Building the Kantorovich potential of three electrons on 8 sites of a square lattice

A finite lattice model has three electrons, at most one per site. The sites are A (0,0), B (1,0), C (2,0), D (0,1), E (1,1), F (2,1), G (1,2), H (2,2):

  A B C
  D E F
    G H

The gate-screened pair energy 100(1/r − 1/√(r² + 16)) is rounded to w = 76, 47, 28, 23, 15 at squared distances r² = 1, 2, 4, 5, 8. The mean occupations are ρ = A 0.2, B 0.6, C 0.4, D 0.2, E 0.6, F 0.2, G 0.6, H 0.2. A plan is a mixture of configurations (lists of occupied sites) with these means, and V is the least mean repulsion of any plan. No quantum state with these occupations has less.

The pair energies are
   B  C  D  E  F  G  H
A 76 28 76 47 23 23 15
B    76 47 76 47 28 23
C       23 47 76 23 28
D          76 28 47 23
E             76 76 47
F                47 76
G                   76

Given any potential u on the sites, call a configuration's repulsion minus its sum of u its net energy. If c is the lowest of the 56 net energies, averaging gives V ≥ c + Σ u_i ρ_i. Start from the Hartree potential Σ_{j≠i} w_ij ρ_j, rounded: u = A 122, B 131, C 119, D 137, E 159, F 158, G 110, H 122. The lowest are BDF, CDH, with c = 122 − 131 − 137 − 158 = −304, so V ≥ −304 + 395.4 = 91.4.

If every lowest configuration has at most k electrons in a set S, but ρ(S) > k, raising u on S by δ gains δ(ρ(S) − k), until a fuller configuration ties. Each step scans many sets for an S with a large gain. It lists the configurations that are lowest, then one that ties with them soonest and its present net energy.
1. S = BCEG has ρ = 2.2 but gets 1 from BDF, CDH. ACE has 2 there, at 122 − 122 − 119 − 159 = −278, so δ = 26. Now u = (122, 157, 145, 137, 185, 158, 136, 122), c = −330, V ≥ 122.6.
2. S = ABDEG has ρ = 2.2 but gets at most 2 from ACE, BDF, CDH, CEH. BDG has 3 there, at 122 − 157 − 137 − 136 = −308, so δ = 22. Now u = (144, 179, 145, 159, 207, 158, 158, 122), c = −374, V ≥ 127.
3. S = EGH has ρ = 1.4 but gets at most 1 from ACE, BDF, BDG. AEH has 2 there, at 109 − 144 − 207 − 122 = −364, so δ = 10. Now u = (144, 179, 145, 159, 217, 158, 168, 132), c = −384, V ≥ 131.
4. S = BCH has ρ = 1.2 but gets 1 from ACE, AEH, BDG, BEG, CEG. BEH has 2 there, at 146 − 179 − 217 − 132 = −382, so δ = 2. Now u = (144, 181, 147, 159, 217, 158, 168, 134), c = −386, V ≥ 131.4.
5. S = F has ρ = 0.2 but gets none from ACE, AEH, BDG, BEG, BEH, CEG. BFG has 1 there, at 122 − 181 − 158 − 168 = −385, so δ = 1. Now u = (144, 181, 147, 159, 217, 159, 168, 134), c = −386, V ≥ 131.6.

The lowest configurations can now be mixed into ρ, and such a plan attains the bound:
probability | configuration | repulsion | sum of u
0.2 | ACE | 28 + 47 + 47 = 122 | 508
0.2 | BDG | 47 + 28 + 47 = 122 | 508
0.2 | BEH | 76 + 23 + 47 = 146 | 532
0.2 | BFG | 47 + 28 + 47 = 122 | 508
0.2 | CEG | 47 + 23 + 76 = 146 | 532
Hence V = 0.2·122 + 0.2·122 + 0.2·146 + 0.2·122 + 0.2·146 = 131.6, which is 66.12 below the mean field, Σ_{i<j} w_ij ρ_i ρ_j = 197.72. Relative to that 66.12, the gap was 61% initially, 14% after step 1, 0.91% after step 3 and 0.30% after step 4.

An error in the potential leaves the bound valid, at this price:
change | a lowest configuration | change in c | change in Σ u_i ρ_i | loss
u_B + 5 | BDG | −5 | 3 | 2
u_B − 5 | ACE | 0 | −3 | 3
u_G + 5 | BDG | −5 | 3 | 2
u_G − 5 | ACE | 0 | −3 | 3
u_A + 5 | ACE | −5 | 1 | 4
u_A − 5 | BDG | 0 | −1 | 1
u_F + 5 | BFG | −5 | 1 | 4
u_F − 5 | ACE | 0 | −1 | 1